A particle in a convex hexagon

The vertices are A(0, 0), B(1, 0), C(3, 1), D(2, 3), E(1, 3) and F(0, 1). Bound the lowest eigenvalue λ of the continuum −∇² with hard walls.

Bounds are rounded outwards (lower ones down, upper ones up), and mean energies are rounded up. Gaps and errors come from the printed bounds.

Each side has a linear function d that vanishes on it, and a point's distance from it is d/|∇d|.

side | function | length | value at (3/2, 3/2) | length/distance
AB | d₁ = y | 1 | 3/2 | 2/3
BC | d₂ = 2y + 1 − x | √5 | 5/2 | 2
CD | d₃ = 7 − 2x − y | √5 | 5/2 | 2
DE | d₄ = 3 − y | 1 | 3/2 | 2/3
EF | d₅ = 2x + 1 − y | √5 | 5/2 | 2
FA | d₆ = x | 1 | 3/2 | 2/3

The area is S = 6, the perimeter P = 9.7082, and the last column adds up to Q = 8.0000. As 4d₂ + 3d₃ + 5d₅ = 30, the inradius is R ≤ 30/(4√5 + 3√5 + 5√5) ≤ 1.119. With j = 2.4048255… the first zero of J₀, the classical inequalities for convex regions give:

name | inequality | bound
Hersch | λ ≥ (π/2R)² | 1.970
Makai | λ ≥ (πP/4S)² | 1.614
Faber–Krahn | λ ≥ πj²/S | 3.028
Pólya–Szegő | λ ≤ j²Q/2S | 3.856
Pólya | λ ≤ (πP/2S)² | 6.460

Next, |∇ψ|² = (7/88)(∂xψ − 3∂yψ)² + (1/24)(3∂xψ − ∂yψ)² + (2/33)(3∂xψ + 2∂yψ)². The longest chords in these directions are (6/7)×(1, −3) (between E and (13/7, 3/7)), (6/7)×(3, −1) (between C and (3/7, 13/7)) and (7/8)×(3, 2) (between A and (21/8, 7/4)). On a chord t×v, the squared derivative along v costs at least π²/t², so λ ≥ π²(343/3168 + 49/864 + 128/1617) ≥ 2.409.

Barta's bound is the infimum of −∇²φ/φ for a positive φ. With φ = d₂ d₃^0.8 d₄^0.5 d₅^0.8 d₆^0.2 that ratio is

0.8/d₃² + 0.25/d₄² + 0.8/d₅² + 0.16/d₆² + 2/(d₂d₄) + 6.4/(d₂d₅) + 0.4/(d₂d₆) − 0.8/(d₃d₄) + 3.84/(d₃d₅) + 0.64/(d₃d₆) − 0.8/(d₄d₅) − 0.64/(d₅d₆).

Exact Bernstein coefficients on 15 triangles show it to be at least 2.27. At (1.5, 1.6), where d = (1.6, 2.7, 2.4, 1.4, 2.4, 1.5), it is 2.282. This bound is below Faber–Krahn's.

Crouzeix–Raviart elements prove λ₂ ≥ 7.18, so Temple's bound is mean − variance/(7.18 − mean). The trial states are d₁d₂d₃d₄d₅d₆ times a polynomial. The mean energy and variance below belong to the polynomial that is best for Temple, and Rayleigh's upper bound has its own.

degree | terms | mean | variance | Temple | Rayleigh | gap/Rayleigh | time
0 | 1 | 3.706 | 3.972 | 2.562 | 3.706 | 31% | 9 ms
1 | 3 | 3.6001 | 3.45 | 2.636 | 3.530 | 25% | 10 ms
2 | 6 | 3.929 | 2.82 | 3.061 | 3.494 | 12% | 10 ms
4 | 15 | 3.882 | 2.00 | 3.275 | 3.467 | 5.5% | 20 ms
6 | 28 | 3.910 | 1.855 | 3.342 | 3.458 | 3.4% | 30 ms
8 | 45 | 3.907 | 1.74 | 3.375 | 3.4552 | 2.3% | 60 ms

Lehmann–Goerisch with 611 quintic finite-element functions gives 3.452253 ≤ λ ≤ 3.452255. Measured from the latter, Temple's error at degree 8 is about 26 times Rayleigh's. At F, with 153.4°, ψ grows as r^1.17, but these polynomials as r².